One qubit and three modes with transverse, anisotropic and quadrature coupling

With Pauli matrices X, Y, Z and untruncated oscillators a, b and c, in units of a's quantum,
H = Z + a†a + 1.5b†b + 1.5c†c + 0.6X(a + a†) + [(0.8X + 0.4iY)b† + h.c.] + [iYc† + h.c.].
Bound the ground energy E from below, by sums of squares and by constraints on the ground state's moments.

Bounds are rounded outwards (lower ones down, upper ones up). Gaps and percentages come from the printed numbers, unless stated otherwise.

H is real and commutes with Z(−1)^(a†a + b†b + c†c). A Ritz state with up to 10 quanta gives E ≤ −1.77209555, which is S ≈ 0.772 below the uncoupled level at −1.000. Dropping the squares A†A with A = 0.6X + a, 1.5A†A with A = (8/15)X + (4/15)iY + b and 1.5A†A with A = (2/3)iY + c leaves −1.56 + (107/75)Z, so E ≥ −2.9867, a gap of 1.6 S.

Any other squares A†A may be dropped too, if what remains acts on the qubit alone. Letting A combine a, a†, b, b†, c, c† and qubit operators of the same symmetry gives −2.0239, closing 79% of that gap. Further terms in A, the best pair first, with the runners-up in brackets:
Zb and Zb†: −1.8516, 93% closed (in their place, the pair with Zc would reach about −1.8616 and that with Za −1.9232).
Zc and Zc†: −1.7976, 98% closed (in their place, the pair with Za would reach about −1.8144).
Za and Za†: −1.7831, 99% closed.

Pruned and rounded, such a certificate is H = R + Σ Qᵢⱼvᵢ†vⱼ, with Q positive semidefinite and given by its lower triangle:
v = (X, iY, a, a†, c, c†, Zb, Zb†),
Q = [0.59; −0.5, 0.93; 0.44, −0.18, 0.91; 0.16, −0.18, 0, 0.09; −0.22, 0.73, −0.06, −0.13, 1.35; 0.22, −0.27, 0.13, 0.06, 0, 0.15; 0.13, 0.48, 0.1, 0.09, 0.12, −0.18, 1.34; −0.27, 0.32, −0.09, −0.1, 0.18, −0.12, 0, 0.16].
Expanding reproduces H's terms with oscillators, for example:
Xa: 0.44 + 0.16 = 0.6
Xb: 0.48 + 0.32 = 0.8
iYb: −0.13 − 0.27 = −0.4
iYc: −0.73 − 0.27 = −1
a†a: 0.91 + 0.09 = 1
b†b: 1.34 + 0.16 = 1.5
c†c: 1.35 + 0.15 = 1.5
iYa: 0.18 − 0.18 = 0
Xc: −0.22 + 0.22 = 0
ac: 0.13 − 0.13 = 0
What remains is R = −1.92, so E ≥ −1.92. This short version closes 88% of the first gap.

Allowing every A that is linear in the oscillators is the same as minimizing ⟨H⟩ over moments of degree 2 with all ⟨A†A⟩ ≥ 0, and gives −1.7831. An eigenstate also has ⟨[H, O]⟩ = 0, which that optimum violates. Of the most violated cases, these four gain most, with shares from unrounded bounds:
[H, iYc] = 1 + 2Xc − 1.5iYc − 1.2(Zac + Za†c) − 1.6(Zbc + Zb†c) has the mean −0.052. Imposed alone, it closes 6.0% of what is left.
[H, Xa] = −0.6 − Xa + 2iYa − 0.8(Zab − Zb†a) − 2(Zac − Zc†a) has the mean 0.029. Imposed alone, it closes 2.0% of what is left.
[H, iYa] = −0.6Z + 2Xa − iYa − 1.2(Za² + Za†a) − 1.6(Zab + Zb†a) has the mean 0.035. Imposed alone, it closes 1.7% of what is left.
[H, Xc] = Z − 1.5Xc + 2iYc − 0.8(Zbc − Zb†c) − 2(Zc² − Zc†c) has the mean −0.041. Imposed alone, it closes 1.7% of what is left.
A ground state has ⟨O†[H, O]⟩ ≥ 0 as well, since O cannot lower its energy. The cases that limit the fourth moments are
O = a²: ⟨1.2Xa†²a + 2a†²a²⟩ ≤ 0.
O = ab: ⟨0.8Xa†b†a + 0.4iYa†b†a + 0.6Xa†b†b + 2.5a†b†ab⟩ ≤ 0.
O = ac: ⟨iYa†c†a + 0.6Xa†c†c + 2.5a†c†ac⟩ ≤ 0.
O = b²: ⟨1.6Xb†²b + 0.8iYb†²b + 3b†²b²⟩ ≤ 0.
O = bc: ⟨iYb†c†b + 0.8Xb†c†c + 0.4iYb†c†c + 3b†c†bc⟩ ≤ 0.
O = c²: ⟨2iYc†²c + 3c†²c²⟩ ≤ 0.

In the table O runs over the products whose commutator fits the degree, and ⟨Oᵢ†[H, Oⱼ]⟩ is a positive matrix.
constraints | moments | lower bound | gap/S | time
degree 2: squares | 31 | −1.7831 | 0.014 | 10 ms
and [H, O] | 31 | −1.7775 | 0.0070 | 20 ms
and O†[H, O] | 31 | −1.7775 | 0.0070 | 30 ms
degree 4: squares alone | 219 | −1.7831 | 0.014 | 0.2 s
and O†[H, O] for O = a², ab, ac, b², bc, c² | 219 | −1.77225 | 2.0e-4 | 0.1 s
and [H, O] | 219 | −1.772159 | 8.2e-5 | 0.1 s
and O†[H, O] | 219 | −1.77209561 | 7.8e-8 | 0.4 s
Squares of degree 4 alone gain nothing, as their quartic terms cannot cancel. The solver's residuals are bounded with the ground state's ‖aᵏψ‖ ≤ 0.6ᵏ, ‖bᵏψ‖ ≤ 0.8ᵏ and ‖cᵏψ‖ ≤ (2/3)ᵏ, which follow from taking those powers for O. Maximizing ⟨H⟩ under the last row's constraints gives E ≤ −1.7720888 with no trial state.

With ⟨H⟩ held below the Ritz bound, the sixth row encloses these moments of the equal mixture of ground states:
moment | first row's optimum (uncertified) | proved
⟨Z⟩ | −0.641 | [−0.6526, −0.6524]
⟨Xa⟩ | −0.222 | [−0.2085, −0.2082]
⟨Xb⟩ | −0.303 | [−0.2930, −0.2928]
⟨iYb⟩ | 0.246 | [0.2432, 0.2434]
⟨iYc⟩ | 0.298 | [0.2846, 0.2849]
⟨a²⟩ | 0.133 | [0.1249, 0.1251]
⟨a†a⟩ | 0.065 | [0.0562, 0.0564]
⟨b†b⟩ | 0.119 | [0.1089, 0.1091]
⟨c†c⟩ | 0.105 | [0.0955, 0.0957]